Raising a lower bound one operator at a time: 4 electrons in 4 orbitals of guanidine with its N1–C–N4–H9 dihedral at 80°, with one electron removed

Guanidine (CH₅N₃, SMILES NC(N)=N, with its heavy atoms numbered from the left), turned about its C–N4 bond so that the dihedral N1–C–N4–H9 is 80° (from 5°). Bond lengths in Å: C–N4 1.27. We keep 4 electrons in 4 localized RHF/6-31G orbitals, and freeze the other 28. Filled in the mean field: 1 = σ(C–N4), 2 = sp(C) − sp(N4). Empty: 3 = π*(C–N4), 4 = σ*(C–N4).

Let a_p and b_p remove an up and a down electron from orbital p, and E_pq = a_p†a_q + b_p†b_q. Then H = Σ h_pq E_pq + ½ Σ (pq|rs) (E_pq E_rs − δ_qr E_ps) is defined by these rounded integrals, with h_pq = h_qp and (pq|rs) = (qp|rs) = (rs|pq). Any others are set to zero. That can drop small repulsion integrals, apart from their mean field, which we add to h. With that and the rounding, this H is only a model of the active space. Energies are in millihartree.
h11 = −2883, h22 = −2095, h33 = −1437, h44 = −1412, h12 = −17, h13 = 38, h14 = 225, h23 = 137, h24 = −45, h34 = 26
(11|11) = 787, (11|22) = 549, (11|33) = 506, (11|44) = 716, (22|22) = 610, (22|33) = 426, (22|44) = 530, (33|33) = 509, (33|44) = 519, (44|44) = 708
(12|12) = 72, (13|13) = 27, (14|14) = 151, (23|23) = 94, (24|24) = 36, (34|34) = 43
(11|12) = 50, (11|13) = −19, (11|14) = −61, (11|23) = −20, (11|24) = 42, (11|34) = 35, (22|12) = −33, (22|13) = 17, (22|14) = −79, (22|23) = −99, (22|24) = −3, (22|34) = 39, (33|12) = 44, (33|13) = 6, (33|14) = 33, (33|23) = 43, (33|24) = 30, (33|34) = 10, (44|12) = 42, (44|13) = −21, (44|14) = −39, (44|23) = −14, (44|24) = 31, (44|34) = 24
(12|13) = −2, (12|14) = 37, (12|23) = 54, (12|24) = 6, (12|34) = 24, (13|14) = 10, (13|23) = 6, (13|24) = 14, (13|34) = 11, (14|23) = 74, (14|24) = 25, (14|34) = −30, (23|24) = 26, (23|34) = −5, (24|34) = −7

Here we take one electron away, and keep the same orbitals and geometry.

E₀ is the lowest energy of this finite-basis H for N↑ = 2 up and N↓ = 1 down electrons. Write u_p = a_p†a_p and d_p = b_p†b_p for the occupations. ⟨H⟩ is linear in the moments, the expectation values of normal-ordered products, which make up the reduced density matrices (RDMs). As H is real, we can take the state to be real, so that a product and its adjoint have the same moment. Minimizing ⟨H⟩ over all values of the moments that meet a chosen set of necessary conditions is a semidefinite program, and gives a lower bound (the variational 2-RDM method, or bootstrap).

The N-representability conditions that we impose are:
- Sum rules: ⟨(N↑ − 2)X⟩ = ⟨(N↓ − 1)X⟩ = 0, where X is 1, a_p†a_q or b_p†b_q.
- Box bounds: a product of occupations has a moment between 0 and 1, and any other moment is within ±0.5.
- ⟨A†A⟩ ≥ 0 for each single operator A that is a product of one or two creators or annihilators.
- The square O†O has ⟨O†O⟩ ≥ 0 for every real combination O of the operators in a chosen basis, so that their moment matrix ⟨A†B⟩ is positive semidefinite. It has a block for each way of changing N↑ and N↓: a†a (with b†b and 1), a†b, b†a, aa, ba, bb, a†a†, a†b†, b†b†, a, b, a† and b†. Complete blocks give the P (pair), Q (hole pair) and G (particle–hole) conditions.

This H is small enough to diagonalize, so we do that first. To make a trial state, we take the main kets of the exact lowest state, and optimize and round their amplitudes. This trial state, which we don't normalize, gives an upper bound. In its kets, pq creates the singlet pair a_p†b_q† + a_q†b_p†, pp creates a_p†b_p†, and a lone p creates a_p†.
ψ = 500|11 2⟩ − 68|11 3⟩ − 25|44 2⟩ − 21|14 2⟩ + 13|23 1⟩ − 10|22 1⟩ + 8|22 4⟩ + 7|44 1⟩ − 6|14 3⟩ − 6|33 2⟩ + 6|44 3⟩ − 5|12 3⟩ + 4|11 4⟩ + 4|34 1⟩ + 3|24 3⟩
Its energy is U ≈ −6082.359, and its correlation energy, counted from the determinant of its most occupied natural orbitals, is 13.1. The orbitals hold 1.99, 0.98, 0.02 and 0.01 electrons. By the gap we mean U minus the lower bound, and by a gain or loss a rise or fall of the lower bound. We also solve with complete blocks beforehand, and use that bound and E₀ to judge our progress and decide when to stop.

We start with the operators that come nearest to annihilating ψ, those whose ⟨A†A⟩ in ψ is under 0.3 times its average over all states with this number and spin:
Block a†a: all but the constant, u1, u2, a3†a1, a3†a2, a4†a1, a4†a2, d1, b2†b1, b3†b1 and b4†b1
Block a†b: all but a3†b1 and a4†b1
Block b†a: all but b2†a1, b2†a2, b3†a1, b3†a2, b4†a1 and b4†a2
Block aa: all but a2a1
Block ba: all but b1a1 and b1a2
Block a†a†: all but a3†a4†
Block a†b†: all but a3†b2†, a3†b3†, a3†b4†, a4†b2†, a4†b3† and a4†b4†
Block b†b†: b1†b2†, b1†b3†, b1†b4†
Block a: a3, a4
Block b: all but b1
Block a†: a1†, a2†
Block b†: b1†
The bound is then −6843.

At each step we look for single operators or small groups that would rule out the current minimizer, and shortlist them, mainly by cheap estimates that use ψ. We try each candidate by solving again, and keep the one that raises the bound most per operator. Those that we show or work through are picked afterwards: the winner, and a sample that favours large gains and violations. Choices are made before rounding, and ties or very near ties are broken arbitrarily. Gains, losses and computed bounds follow from the rounded gaps, so a very small gain or loss shows as zero. Moments, matrix entries, weights and other diagnostics are each rounded from unrounded values, so they can disagree in the last digits, or show as zero when small. Numbers are computed in floating point unless they are called proved. Proved bounds are rounded outwards, and the windows between them come from the printed numbers, as do percentages. By the minimizer we mean the optimal moments, taken near their analytic centre if they aren't unique.

The dual solution is a certificate: it writes ⟨H⟩ as the bound plus nonnegative terms, such as weighted squares. A term's slack is its value in ψ, so the slacks add up to the gap and show where the bound, or ψ, falls short. In a tight certificate, an operator's square can therefore have a large weight only if the operator nearly annihilates ψ. A certificate's split into squares isn't unique, so squares that we quote in different places can come from different splits.

Step 1. The gap is 761. We try 45 candidates, and show 10.
Terms with most slack, taking at most one from each block: 302(0.5 + ⟨a1†b1†b4a4⟩) has 136; 148(0.5 + ⟨a2†b1†b4a3⟩) has 71; 120(0.5 − ⟨a1†a2†a4a3⟩) has 59.
(a) The minimizer has ⟨a1†b1†b2a4⟩ = −0.5 (−0.02 in ψ; coefficient 74 in ⟨H⟩, counting every term with this moment), ⟨d1a1†a4⟩ = −0.5 (−0.04 in ψ; coefficient −122 in ⟨H⟩), ⟨d1⟩ = 1, ⟨d2⟩ = 0, ⟨u1d1⟩ = 1, ⟨u1d2⟩ = 0, ⟨u4d1⟩ = 0, ⟨b1†b2⟩ = 0 and ⟨u1b1†b2⟩ = 0. For O = a1†b1 + a1†b2 − 0.7 a4†b1,
⟨O†O⟩ = [⟨d1⟩ − ⟨u1d1⟩] + [⟨d2⟩ − ⟨u1d2⟩] + 0.49[⟨d1⟩ − ⟨u4d1⟩] + 2[⟨b1†b2⟩ − ⟨u1b1†b2⟩] + 1.4⟨d1a1†a4⟩ + 1.4⟨a1†b1†b2a4⟩ = 0.00 + 0.00 + 0.49 + 0.00 − 0.70 − 0.70 = −0.91, against 0.41 in ψ.
Adding a4†b1 would constrain ⟨a1†b1†b4a4⟩, ⟨a1†b1†b2a4⟩, ⟨b1†b4⟩, ⟨a2†b1†b4a4⟩ and 5 more, whose box-bound terms have slack 136 + 36 + 33 + 24 + 61 = 290. It gains 427.
(b) The minimizer has ⟨u1b1†b3⟩ = −0.5 (−0.03 in ψ; coefficient −38 in ⟨H⟩), ⟨u1b1†b4⟩ = −0.5 (−0.04 in ψ; coefficient −122 in ⟨H⟩), ⟨u1d3⟩ = 0, ⟨u1d4⟩ = 0 and ⟨u1b3†b4⟩ = 0. For O = b3a1 + b4a1 + 0.7 b1a1,
⟨O†O⟩ = ⟨u1d3⟩ + ⟨u1d4⟩ + 0.49⟨u1d1⟩ + 2⟨u1b3†b4⟩ + 1.4⟨u1b1†b3⟩ + 1.4⟨u1b1†b4⟩ = 0.00 + 0.00 + 0.49 + 0.00 − 0.70 − 0.70 = −0.91, against 0.40 in ψ.
Adding b1a1 would constrain ⟨a1†b1†b4a4⟩, ⟨a1†b1†b2a4⟩, ⟨u1b1†b4⟩, ⟨a1†b1†b3a3⟩ and 6 more, whose box-bound terms have slack 136 + 36 + 27 + 26 + 58 = 283. It gains 435.
(c) The minimizer has ⟨a1†a3⟩ = 0.5 (0.01 in ψ; coefficient 76 in ⟨H⟩), ⟨u1⟩ = 1 and ⟨u3⟩ = 0. For O = a3 − 0.4 a1,
⟨O†O⟩ = ⟨u3⟩ + 0.16⟨u1⟩ − 0.8⟨a1†a3⟩ = 0.00 + 0.16 − 0.40 = −0.24, against 0.17 in ψ.
Adding a1 would constrain ⟨a1†a4⟩ and ⟨a1†a3⟩, whose box-bound terms have slack 38 + 6 = 44. It gains 89.
Gains from other candidates: a3†a2, a4†a1 and d1 → 669; b4†b1 → 357; a3†b1 → 388; a2a1 → 238; b1a2 → 378; a3†b3† → 168; a3†b4† → 262.
We keep b1a1, which takes a pair from σ(C–N4).

In tables, O combines the new operators, and perhaps some already in the basis, so that its square has a negative average at the minimizer.

Step 2. The gap is 326. We try 33 candidates, and show 9.
Terms with most slack: 198(0.5 + ⟨u1a2†a3⟩) has 73; 148(0.5 + ⟨a2†b1†b4a3⟩) has 71; 120(0.5 − ⟨a1†a2†a4a3⟩) has 59.
The off-diagonal moments that lower the minimizer's energy most, relative to ψ, are ⟨a2†a3⟩ = −0.50 (−0.13 in ψ; coefficient 274 in ⟨H⟩), ⟨a2†b1†b4a3⟩ = −0.5 (−0.02 in ψ; coefficient 148 in ⟨H⟩), ⟨a1†a2†a4a3⟩ = 0.5 (0.01 in ψ; coefficient −120 in ⟨H⟩) and ⟨a2†b1†b2a3⟩ = −0.5 (−0.04 in ψ; coefficient 108 in ⟨H⟩).
The minimizer has ⟨a2†b1†b2a3⟩ = −0.5 (−0.04 in ψ; coefficient 108 in ⟨H⟩), ⟨a2†a3⟩ = −0.50 (−0.13 in ψ; coefficient 274 in ⟨H⟩), ⟨u2⟩ = 0.99, ⟨u3⟩ = 0.00, ⟨u2d2⟩ = 0.00, ⟨u3d1⟩ = 0.00, ⟨u3d2⟩ = 0.00, ⟨d2a2†a3⟩ = 0 and ⟨u3b1†b2⟩ = 0.00. For O = b1†a3 − b2†a3 − 0.7 b2†a2,
⟨O†O⟩ = [⟨u3⟩ − ⟨u3d1⟩] + [⟨u3⟩ − ⟨u3d2⟩] + 0.49[⟨u2⟩ − ⟨u2d2⟩] + 2⟨u3b1†b2⟩ + 1.4⟨a2†b1†b2a3⟩ + 1.4[⟨a2†a3⟩ − ⟨d2a2†a3⟩] = 0.00 + 0.00 + 0.49 + 0.00 − 0.70 − 0.70 = −0.91, against 0.28 in ψ.
Adding b2†a2 would constrain ⟨a2†b1†b2a3⟩ and ⟨a2†b1†b2a4⟩, whose box-bound terms have slack 50 + 6 = 56. It gains 134.
Other candidates:
add | O | ⟨O†O⟩ | in ψ | gain
a3†a1 | a2†a1 + a2†a4 − 0.7 a3†a1 | −0.89 | 0.30 | 136
a3†a2 | b1†b2 + b1†b3 + 0.7 a3†a2 | −0.92 | 0.43 | 270
a4†a2 | a1†a3 − b1†b3 − 0.7 a4†a2 | −0.92 | 0.45 | 188
b2†b1 | a2†a3 + 0.4 b2†b1 | −0.24 | 0.15 | 53
a3†b1 | a2†b2 + a2†b3 − 0.7 a3†b1 | −0.91 | 0.43 | 194
b3†a2 | b1†a3 − b3†a3 − 0.7 b3†a2 | −0.92 | 0.32 | 96
b1a2 | b1a2 + b2a3 + b4a3 + b3a4 | −2.0 | 0.85 | 261
a3†a4† | a1†a2† + a2†a4† − 0.7 a3†a4† | −0.92 | 0.30 | 145
We keep a3†a2, which moves an electron from sp(C) − sp(N4) to π*(C–N4). To see why u3 and a3†a2 go together, note that u3|11 3⟩ = a3†a2|11 2⟩. These kets have amplitudes −68 and 500 in ψ, so they cancel in u3 + 0.14 a3†a2. Its square averages to 0.0024 in ψ, against 0.020 for u3 alone. The new certificate has a3†a2 in the square of u3 + 0.75 b1†b4 + 0.61 a1†a4 + 0.24 a3†a2 + …, with weight 411, and its cross terms with a3†a2 supply 198 of the coefficient 274 of ⟨a2†a3⟩ in ⟨H⟩.

Step 3. The gap is 56.3. We try 30 candidates, and show 7.
Off the diagonal, the energy is lowered most by ⟨a2†b1†b4a4⟩ = −0.5 (−0.01 in ψ; coefficient 50 in ⟨H⟩), ⟨a2†b1†b3a4⟩ = −0.5 (−0.01 in ψ; coefficient 28 in ⟨H⟩) and ⟨b1†b4⟩ = −0.062 (−0.036 in ψ; coefficient 450 in ⟨H⟩).
The minimizer has ⟨a2†b1†b4a4⟩ = −0.5 (−0.01 in ψ; coefficient 50 in ⟨H⟩), ⟨u2⟩ = 0.97, ⟨u4⟩ = 0.01, ⟨d1⟩ = 0.99, ⟨d4⟩ = 0.01, ⟨u2d1⟩ = 0.97 and ⟨u4d4⟩ = 0.00. For O = a2†b1† + 0.4 a4†b4†,
⟨O†O⟩ = [1 − ⟨u2⟩ − ⟨d1⟩ + ⟨u2d1⟩] + 0.16[1 − ⟨u4⟩ − ⟨d4⟩ + ⟨u4d4⟩] + 0.8⟨a2†b1†b4a4⟩ = 0.01 + 0.16 − 0.40 = −0.23, against 0.15 in ψ.
Adding a4†b4† would constrain ⟨a2†b1†b4a4⟩, whose box-bound term has slack 24. It gains 23.9.
Other candidates:
add | O | ⟨O†O⟩ | in ψ | gain
1 | a2†a3 + 0.7 a1†a4 + 0.7 b1†b4 + 0.2 | −0.030 | 0.011 | 6.8
a4†a2 | b1†b2 + b1†b3 + 0.7 a4†a2 | −0.92 | 0.47 | 46.0
a4†b1 | a2†b2 + a2†b3 − 0.7 a4†b1 | −0.91 | 0.48 | 44.7
b4†a2 | b1†a4 − 0.4 b4†a2 | −0.24 | 0.15 | 27.2
b1a2 | b2a4 + b3a4 + 0.7 b1a2 | −0.92 | 0.47 | 50.0
a4†b2†, a4†b3†, a4†b4† | a2†b1† + 0.3 a4†b2† + 0.3 a4†b3† + 0.3 a4†b4† | −0.63 | 0.26 | 44.0
We keep b1a2, which takes a pair from σ(C–N4) and sp(C) − sp(N4). Note that b1a3|11 3⟩ = b1a2|11 2⟩. These kets have amplitudes −68 and 500 in ψ, so they cancel in b1a3 + 0.14 b1a2. Its square averages to 0.00043 in ψ, against 0.018 for b1a3 alone.

Step 4. The gap is 6.34. We try 22 candidates.
Slack in each block or other part of the certificate, leaving out any that rounds to zero: a†a 3.6, a†b 0.7, ba 2.0.
As a check, we then solve for each operator not yet in block a†a, with these gains: the constant → 2.80; u1 → 2.88; u2 → 2.70; a3†a1 → 1.12; a4†a1 → 0.63; a4†a2 → 1.52; d1 → 2.80; b2†b1 → 0.15; b3†b1 → 0.02; b4†b1 → 0.87.
And for each not yet in block a†b: a3†b1 → 0.41; a4†b1 → 0.44.
And for each not yet in block aa: a2a1 → 1.63.
And for each not yet in block a†a†: a3†a4† → 1.63.
And for each not yet in block a†b†: a3†b2† → 0.00; a3†b3† → 0.00; a3†b4† → 0.05; a4†b2† → 0.00; a4†b3† → 0.00; a4†b4† → 0.17.
The best of these is also the best of our candidates. We keep u1, which counts the up electrons in σ(C–N4). Note that a1†a4|14 2⟩ = u1|11 2⟩. These kets have amplitudes −21 and 500 in ψ, so they cancel in a1†a4 + 0.042 u1. Its square averages to 0.0033 in ψ, against 0.0047 for a1†a4 alone.

If a square averages to −v at the minimizer, forcing it up to zero should raise the bound by about kv²/2, where k is its stiffness. A new operator often gains more than that, since it allows other squares too. One extra solve gives the stiffness of every square: 1/k = gᵀ(∇²Φ)⁻¹g, where g is the gradient of that average with respect to the independent moments, and Φ = −μ Σ log det is the interior-point solver's barrier, summed over the blocks and scalar inequalities, at the central path's point with μ = gap/200. These estimates can be a poor guide, so we leave them out at steps where box bounds account for much of the gap, and out of a step's table, or its set of worked examples, if that has an estimate far above the gap.

Step 5. The gap is 3.46. We try 22 candidates, and show 7.
Terms with most slack: the square of a1†a4 + 0.8 b1†b2 + 0.55 b4†b2 + 0.54 b1†b4 + … with weight 398 has 1.6; the square of a4†b4 + 0.45 a1†b4 + 0.28 a3†b3 + 0.21 a1†b2 + … with weight 722 has 0.5.
The minimizer has ⟨a1†a2†a4a3⟩ = 0.043 (0.012 in ψ; coefficient −120 in ⟨H⟩) and ⟨a1†b1†b4a4⟩ = −0.067 (−0.050 in ψ; coefficient 302 in ⟨H⟩). For A = b1†b4, B = a2†a3, C = u1 and D = a4†a1,
⟨A†A⟩ = ⟨d4⟩ − ⟨d1d4⟩ = 0.0059
⟨A†B⟩ = ⟨a2†b4†b1a3⟩ = 0.0044, ⟨B†B⟩ = ⟨u3⟩ − ⟨u2u3⟩ = 0.0179
⟨A†C⟩ = ⟨u1b1†b4⟩ = −0.0317, ⟨B†C⟩ = ⟨u1a2†a3⟩ = −0.1210, ⟨C†C⟩ = ⟨u1⟩ = 0.99
⟨A†D⟩ = ⟨a1†b1†b4a4⟩ = −0.0667, ⟨B†D⟩ = −⟨a1†a2†a4a3⟩ = −0.043, ⟨C†D⟩ = 0, ⟨D†D⟩ = ⟨u1⟩ − ⟨u1u4⟩ = 0.99
So O = A + 0.8B + 0.13C + 0.1D has ⟨O†O⟩ = −0.0026, against 0.0048 in ψ.
Adding a4†a1 would give the enlarged matrix the lowest eigenvalue −0.0048, whose eigenvector's square has stiffness 120000, which suggests a gain of 1.4. It gains 2.57.
Other candidates:
add | lowest eigenvector of the enlarged matrix | eigenvalue −v | eigenvector's square in ψ | k | kv²/2 | gain
a4†a1, b2†b1, b4†b1 | 0.6 a2†a3 + 0.6 a1†a4 + 0.5 b1†b4 + 0.3 b1†b2 + … | −0.0075 | 0.0019 | 64000 | 1.8 | 3.33
b4†b1 | 0.8 a1†a4 + 0.4 a2†a3 + 0.2 b1†b4 + 0.08 b4†b1 + … | −0.0037 | 0.0018 | 130000 | 0.89 | 1.67
a4†b1 | 0.9 a1†b4 + 0.4 a1†b2 − 0.3 a4†b4 − 0.08 a4†b1 + … | −0.0030 | 0.00033 | 96000 | 0.43 | 0.40
a3†a4† | 0.6 a1†a4† − 0.6 a1†a2† − 0.5 a2†a4† + 0.1 a3†a4† + … | −0.0011 | 0.00036 | 210000 | 0.13 | 0.14
a3†b4† | a2†b4† + 0.2 a4†b1† + 0.1 a2†b2† − 0.1 a3†b4† + … | −0.00067 | 0.0017 | 72000 | 0.02 | 0.02
a4†b4† | 0.9 a1†b1† − 0.3 a4†b1† + 0.2 a1†b2† + 0.07 a4†b4† + … | −0.0021 | 0.00037 | 110000 | 0.24 | 0.20
We keep a4†a1, which moves an electron from σ(C–N4) to σ*(C–N4). Note that b1†b4|44 2⟩ = a4†a1|11 2⟩. These kets have amplitudes −25 and 500 in ψ, so they cancel in b1†b4 + 0.05 a4†a1. Its square averages to 0.0024 in ψ, against 0.0049 for b1†b4 alone.

Step 6. The gap is 0.891. We try 22 candidates, and show 9.
Slack by part: a†a 0.65, a†b 0.05, aa 0.03, ba 0.14, a†a† 0.02.
Terms with most slack: the square of b1†b4 + 0.89 a1†a4 + 0.81 b1†b2 − 0.48 d4 + … with weight 298 has 0.46.
(a) The minimizer has ⟨u1u4⟩ = 0.0019 (0.0003 in ψ) and ⟨a1†b1†b4a4⟩ = −0.055 (−0.050 in ψ; coefficient 302 in ⟨H⟩). For A = a1†a4, B = b4†b1, C = u1 and D = a3†a2,
⟨A†A⟩ = ⟨u4⟩ − ⟨u1u4⟩ = 0.00424
⟨A†B⟩ = ⟨a1†b1†b4a4⟩ = −0.0554, ⟨B†B⟩ = ⟨d1⟩ − ⟨d1d4⟩ = 0.99
⟨A†C⟩ = ⟨a1†a4⟩ = −0.0407, ⟨B†C⟩ = ⟨u1b1†b4⟩ = −0.03, ⟨C†C⟩ = ⟨u1⟩ = 1.00
⟨A†D⟩ = −⟨a1†a2†a4a3⟩ = −0.019, ⟨B†D⟩ = ⟨a2†b4†b1a3⟩ = 0.01, ⟨C†D⟩ = ⟨u1a2†a3⟩ = −0.13, ⟨D†D⟩ = ⟨u2⟩ − ⟨u2u3⟩ = 0.98
So O = A + 0.06B + 0.05C + 0.03D has ⟨O†O⟩ = −0.0012, against 0.00050 in ψ.
Adding b4†b1 would give eigenvalue −0.0018 and stiffness 190000, so we expect 0.31. It gains 0.532.
(b) The minimizer has ⟨u3a1†a2⟩ = 0.00063 (0.0012 in ψ; coefficient 76 in ⟨H⟩), ⟨u1u2⟩ = 0.97, ⟨u1u3⟩ = 0.0192, ⟨u2u3⟩ = 0.00011, ⟨u1a2†a3⟩ = −0.1312 and ⟨u2a1†a3⟩ = 0.0114. For O = a3a2 + 0.5 a3a1 + 0.07 a2a1,
⟨O†O⟩ = ⟨u2u3⟩ + 0.25⟨u1u3⟩ + 0.0049⟨u1u2⟩ + ⟨u3a1†a2⟩ − 0.14⟨u2a1†a3⟩ + 0.07⟨u1a2†a3⟩ = 0.00011 + 0.00480 + 0.00475 + 0.00063 − 0.00160 − 0.00918 = −0.00049, against 0.00048 in ψ.
Adding a2a1 would give eigenvalue −0.00063 and stiffness 640000, so we expect 0.13. It gains 0.123.
Gains from other candidates: a4†b1 → 0.331; b2b1 and b4b1 → 0.041; b2b1, b4b1 and b3b2 → 0.049; b2b1 and b4b2 → 0.005; b3b1 and b4b1 → 0.003; b3b2 and b4b3 → 0.041; a3†a4† → 0.123.
We keep b4†b1, which moves an electron from σ(C–N4) to σ*(C–N4). Note that a1†a4|44 2⟩ = b4†b1|11 2⟩. These kets have amplitudes −25 and 500 in ψ, so they cancel in a1†a4 + 0.05 b4†b1. Its square averages to 0.0022 in ψ, against 0.0047 for a1†a4 alone.

Step 7. The gap is 0.359. We try 22 candidates, and show 8.
Terms with most slack: the square of b1†b4 + 0.81 a1†a4 + 0.52 b1†b2 + 0.31 a2†a3 + … with weight 558 has 0.17.
add | eigenvector | −v | in ψ | k | kv²/2 | gain
a3†a1 | 0.5 b1†b2 − 0.4 b1†b3 + 0.4 a2†a1 − 0.06 a3†a1 + … | −0.00021 | 0.00013 | 730000 | 0.016 | 0.056
b2†b1 | 0.6 a1†a4 + 0.6 a2†a3 − 0.3 a1†a3 + 0.04 b2†b1 + … | −0.00056 | 0.000072 | 750000 | 0.12 | 0.226
a3†b1 | 0.7 a2†b1 − 0.4 a1†b1 − 0.4 a1†b2 − 0.1 a3†b1 + … | −0.00038 | 0.000017 | 250000 | 0.018 | 0.067
a3†b1, a4†b1 | 0.5 a2†b1 − 0.5 a1†b1 − 0.5 a1†b2 − 0.3 a1†b4 + … | −0.00059 | 0.000006 | 220000 | 0.038 | 0.123
a4†b1 | 0.7 a1†b4 + 0.5 a1†b2 + 0.4 a1†b1 − 0.07 a4†b1 + … | −0.00035 | 0.000007 | 410000 | 0.025 | 0.078
a2a1 | 0.8 a3a2 + 0.4 a3a1 − 0.3 a4a3 + 0.06 a2a1 + … | −0.00023 | 0.00015 | 980000 | 0.026 | 0.039
b2b1, b4b2 | 0.7 b2b1 + 0.7 b4b2 | −0.000051 | 0 | 5800000 | 0.008 | 0.010
a3†a4† | 0.8 a1†a4† − 0.4 a2†a4† − 0.3 a1†a2† + 0.06 a3†a4† + … | −0.00023 | 0.00015 | 980000 | 0.026 | 0.039
We keep b2†b1, which moves an electron from σ(C–N4) to sp(C) − sp(N4).

With 7 operators added, the bound is −6082.492 and the gap is 0.133. We stop here, because little is left to gain in this way.

To judge what completing one block would gain, we can add up kv²/2 over the negative eigenvectors that it would have at the last minimizer:
block | lowest eigenvalue | Σ kv²/2 | gain
a†a | −0.00016 | 0.037 | 0.054
a†b | −0.00018 | 0.019 | 0.043
b†a | 0 | 0 | 0.000
aa | −0.000053 | 0.006 | 0.011
bb | −0.00018 | 0.004 | 0.018
a†a† | −0.000053 | 0.006 | 0.011
a†b† | −0.00014 | 0.011 | 0.023
b†b† | 0.0007 | 0 | 0.000
Completing every block, which gives all of P, Q and G, would leave a gap of 0.069. Adding the T1 and T2 conditions as well, ⟨O†O + OO†⟩ ≥ 0 for every cubic O, would leave 0.053.

To see which of the first 6 choices still matter, we take each out of the final basis in turn:
operators | gain when added | loss if removed now
b1a1 | 435 | 26.79
a3†a2 | 270 | 4.43
b1a2 | 50.0 | 14.18
u1 | 2.88 | 4.93
a4†a1 | 2.57 | 1.164
b4†b1 | 0.532 | 0.525

The sum-of-squares certificate for the conditions that we chose, rounded to rational numbers and verified in exact arithmetic, proves E₀ ≥ −6082.492. These are some of its main squares:
weight | operator | slack
1096 | b4a4 + 0.2 b3a3 + 0.18 b4a1 + 0.15 b3a4 + … | 0.001
829 | b1†b4 + 0.54 a1†a4 + 0.27 b1†b2 + 0.27 a2†a3 + … | 0.031
606 | b1a4 − 0.41 b2a1 + 0.15 b2a4 − 0.12 b4a1 + … | 0.001
414 | b1a3 − 0.36 b4a2 + 0.19 b2a3 + 0.14 b3a2 + … | 0.0003
336 | a4†b4 + 0.67 a1†b4 + 0.66 a1†b1 + 0.52 a4†b3 + … | 0.005
253 | a1†a4 + 0.45 b1†b2 + 0.39 b1†b3 + 0.3 d4 + … | 0.008
Since b4a4 takes an electron from the nearly empty σ*(C–N4), it nearly annihilates ψ, and its square averages to only 0.0028 there.

With the trial state, we have proved −6082.492 ≤ E₀ ≤ −6082.359, a window of 0.133, or 1.0% of ψ's correlation energy. Our earlier diagonalization gave E₀ ≈ −6082.412, so the lower bound is off by 0.080 and the upper by 0.053.